A rotor, row by row in Fourier space

(a) A particle on a ring has H = p² + V on 2π-periodic functions, with p = −i d/dθ and V = −cos θ − (1/2) cos 3θ. Enclose its lowest energy E₀.
(b) As in (a), with H = (p − 1/3)² + V.
(c) As in (a), with H = (p − 1/2)² + V.

Bounds are rounded outwards (lower ones down, upper ones up). Gaps and percentages come from the rounded numbers as printed.

(a) On e^(inθ), H has the diagonal dₙ = n², with −1/2 at distance 1 and −1/4 at distance 3. For weights wₙ > 0, 2|ab| ≤ ta² + b²/t with t = wₘ/wₙ on each link shows that H ≥ E if (dₙ − E)wₙ ≥ Σ|Hₙₘ|wₘ, summed over m ≠ n, in every row. Start from w = 1 and raise the weights to the least integers that work.

For E = −2/3 the weights are 2, 4, 2 at n = −1, …, 1, and by symmetry half the rows suffice:
  n = 0: (2/3)·4 = 8/3 ≥ (1/2)(2 + 2) + (1/4)(1 + 1) = 5/2
  n = 1: (5/3)·2 = 10/3 ≥ (1/2)(4 + 1) + (1/4)(1 + 1) = 3
Further out w = 1, the left side is at least 14/3 and the right at most 9/4. So E₀ ≥ −2/3 > −0.667.

For E = −7/16 the weights are 2, 9, 22, 9, 2 at n = −2, …, 2, and by symmetry half the rows suffice:
  n = 0: (7/16)·22 = 77/8 ≥ (1/2)(9 + 9) + (1/4)(1 + 1) = 19/2
  n = 1: (23/16)·9 = 207/16 ≥ (1/2)(22 + 2) + (1/4)(2 + 1) = 51/4
  n = 2: (71/16)·2 = 71/8 ≥ (1/2)(9 + 1) + (1/4)(9 + 1) = 15/2
Further out w = 1, the left side is at least 151/16 and the right at most 29/4. So E₀ ≥ −7/16 > −0.438.

The amplitudes 1, 1, 8, 20, 8, 1, 1 from n = −3 give E₀ ≤ [9 + 4 + 64 + 64 + 4 + 9 − (1 + 8 + 160 + 160 + 8 + 1) − (1/2)(20 + 8 + 8 + 20)]/(1 + 1 + 64 + 400 + 64 + 1 + 1) = −53/133 < −0.398.

So −0.438 ≤ E₀ ≤ −0.398, a gap of 3.7% of the zero-point energy (1.09). Numerically (uncertified) E₀ ≈ −0.4090. On the same scale the lower bounds −0.667 and −0.438 miss it by 24% and 2.7%, and the upper by 1.0%.

(b) On e^(inθ), H has the diagonal dₙ = (n − 1/3)², with −1/2 at distance 1 and −1/4 at distance 3.

For E = −1/2 the weights are 3, 9, 7, 2 at n = −1, …, 2:
  n = −1: (41/18)·3 = 41/6 ≥ (1/2)(1 + 9) + (1/4)(1 + 2) = 23/4
  n = 0: (11/18)·9 = 11/2 ≥ (1/2)(3 + 7) + (1/4)(1 + 1) = 11/2
  n = 1: (17/18)·7 = 119/18 ≥ (1/2)(9 + 2) + (1/4)(1 + 1) = 6
  n = 2: (59/18)·2 = 59/9 ≥ (1/2)(7 + 1) + (1/4)(3 + 1) = 5
Further out w = 1, the left side is at least 107/18 and the right at most 4. So E₀ ≥ −1/2 = −0.5.

For E = −5/12 the weights are 2, 8, 27, 19, 4, 2 at n = −2, …, 3:
  n = −2: (211/36)·2 = 211/18 ≥ (1/2)(1 + 8) + (1/4)(1 + 19) = 19/2
  n = −1: (79/36)·8 = 158/9 ≥ (1/2)(2 + 27) + (1/4)(1 + 4) = 63/4
  n = 0: (19/36)·27 = 57/4 ≥ (1/2)(8 + 19) + (1/4)(1 + 2) = 57/4
  n = 1: (31/36)·19 = 589/36 ≥ (1/2)(27 + 4) + (1/4)(2 + 1) = 65/4
  n = 2: (115/36)·4 = 115/9 ≥ (1/2)(19 + 2) + (1/4)(8 + 1) = 51/4
  n = 3: (271/36)·2 = 271/18 ≥ (1/2)(4 + 1) + (1/4)(27 + 1) = 19/2
Further out w = 1, the left side is at least 415/36 and the right at most 17/2. So E₀ ≥ −5/12 > −0.417.

The amplitudes 1, 4, 15, 11, 2, 1 from n = −2 give E₀ ≤ [49/9 + 256/9 + 25 + 484/9 + 100/9 + 64/9 − (4 + 60 + 165 + 22 + 2) − (1/2)(11 + 8 + 15)]/(1 + 16 + 225 + 121 + 4 + 1) = −313/828 < −0.378.

So −0.417 ≤ E₀ ≤ −0.378, a gap of 3.5% of the zero-point energy (1.11). Numerically (uncertified) E₀ ≈ −0.3881. On the same scale the lower bounds −0.500 and −0.417 miss it by 10% and 2.6%, and the upper by 0.91%.

(c) On e^(inθ), H has the diagonal dₙ = (n − 1/2)², with −1/2 at distance 1 and −1/4 at distance 3.

For E = −1/2 the weights are 2, 6, 6, 2 at n = −1, …, 2, and by symmetry half the rows suffice:
  n = 1: (3/4)·6 = 9/2 ≥ (1/2)(6 + 2) + (1/4)(1 + 1) = 9/2
  n = 2: (11/4)·2 = 11/2 ≥ (1/2)(6 + 1) + (1/4)(2 + 1) = 17/4
Further out w = 1, the left side is at least 27/4 and the right at most 13/4. So E₀ ≥ −1/2 = −0.5.

For E = −2/5 the weights are 2, 6, 25, 25, 6, 2 at n = −2, …, 3, and by symmetry half the rows suffice:
  n = 1: (13/20)·25 = 65/4 ≥ (1/2)(25 + 6) + (1/4)(2 + 1) = 65/4
  n = 2: (53/20)·6 = 159/10 ≥ (1/2)(25 + 2) + (1/4)(6 + 1) = 61/4
  n = 3: (133/20)·2 = 133/10 ≥ (1/2)(6 + 1) + (1/4)(25 + 1) = 10
Further out w = 1, the left side is at least 253/20 and the right at most 8. So E₀ ≥ −2/5 = −0.4.

The amplitudes 1, 3, 13, 13, 3, 1 from n = −2 give E₀ ≤ [25/4 + 81/4 + 169/4 + 169/4 + 81/4 + 25/4 − (3 + 39 + 169 + 39 + 3) − (1/2)(13 + 9 + 13)]/(1 + 9 + 169 + 169 + 9 + 1) = −133/358 < −0.3715.

So −0.4000 ≤ E₀ ≤ −0.3715, a gap of 2.5% of the zero-point energy (1.12). Numerically (uncertified) E₀ ≈ −0.38065. On the same scale the lower bounds −0.5000 and −0.4000 miss it by 11% and 1.7%, and the upper by 0.82%.